Where the heavier nuclei go in HeH₄⁵⁺ as a piece of the face-centred cubic lattice

Sites 1–5 are fixed at (0,0,0), (1,1,0), (1,2,1), (2,2,2) and (3,3,2), in units of 0.9/√2. Arrangement I has He on 1; II has He on 2; III has He on 3. The other sites hold protons. An electron in ℝ³ has H = −½Δ − Σ Zᵢ/rᵢ in atomic units, Zᵢ being the 5 charges and rᵢ its distances to them. How do I, II and III rank by the ground energy E, and by E + U with the nuclear repulsion U?

Bounds are rounded outwards (lower ones down, upper ones up). Differences and the percentage come from the printed bounds.

First, each one's point group, its repulsion, and the upper bound from an atomic orbital exp(−Zᵢrᵢ) on the best site:
I (C₁): U = 5/0.9 + 4/√2.43 + 3/√4.86 + 2/√8.91 is in [10.152409, 10.152410]. Site 1 feels the potential 1/0.9 + 1/1.56 + 1/2.20 + 1/2.98 ≈ 2.54, and gives E ≤ −4.45.
II (C₁): U = 6/0.9 + 4/√2.43 + 3/√4.86 + 1/√8.91 is in [10.928508, 10.928509]. Site 2 feels the potential 2/0.9 + 1/1.56 + 1/2.20 ≈ 3.32, and gives E ≤ −5.14.
III (C₂): U = 6/0.9 + 5/√2.43 + 2/√4.86 + 1/√8.91 is in [11.116399, 11.116400]. Site 3 feels the potential 2/0.9 + 2/1.56 ≈ 3.50, and gives E ≤ −5.32.

By Lieb's monotonicity theorem, E can't fall if none of the 10 distances shrinks. No matching of equal nuclei does that for any two of I, II and III.

Write E = −k²/2. Relative to −½Δ + k²/2, each k/rᵢ has the eigenvalue 1/n on the nth shell of Sturmians (hydrogen orbitals with exponent k) about its site. Raising these to 1/(N+1) past shell N can only strengthen the attraction, and dropping them only weaken it, so finite matrices enclose E (Birman–Schwinger). The table has these enclosures, and how many of the 3 pairs they order.
N | I | II | III | by E | by E+U | time
2 | [−5.92, −3.64] | [−6.16, −4.07] | [−6.19, −4.18] | 0 | 0 | 90 ms
4 | [−5.04, −4.56] | [−5.49, −5.07] | [−5.61, −5.28] | 2 | 0 | 0.1 s
6 | [−4.92, −4.77] | [−5.41, −5.28] | [−5.548, −5.462] | 3 | 2 | 0.3 s
9 | [−4.884, −4.840] | [−5.377, −5.341] | [−5.529, −5.500] | 3 | 2 | 3.0 s

N = 9 leaves open II/III in E + U. The ground state is invariant under its point group, and the same shells give a floor ρ under the second invariant level. So an invariant Gaussian trial function with variance σ² has Temple's E ≥ ⟨H⟩ − σ²/(ρ − ⟨H⟩).
II: 565 functions (23 s) give E ≤ ⟨H⟩ ≤ −5.363845 and σ² ≤ 0.000199; with ρ = −3.91, E(II) ≥ −5.363845 − 0.000199/1.453845 ≥ −5.36399.
III: 295 functions (14 s) give E ≤ ⟨H⟩ ≤ −5.5179919 and σ² ≤ 0.000147; with ρ = −3.15, E(III) ≥ −5.5179919 − 0.000147/2.3679919 ≥ −5.518054.

With the best bounds above, the differences in E are II − III in [0.15400, 0.15421] and I − II in [0.479, 0.524]. So III < II < I. The widest enclosure is 6.9% of the least difference between III and I, 0.6339919. The differences in E + U are II − I in [0.252, 0.297] and III − II in [0.03368, 0.03390]. So I < II < III.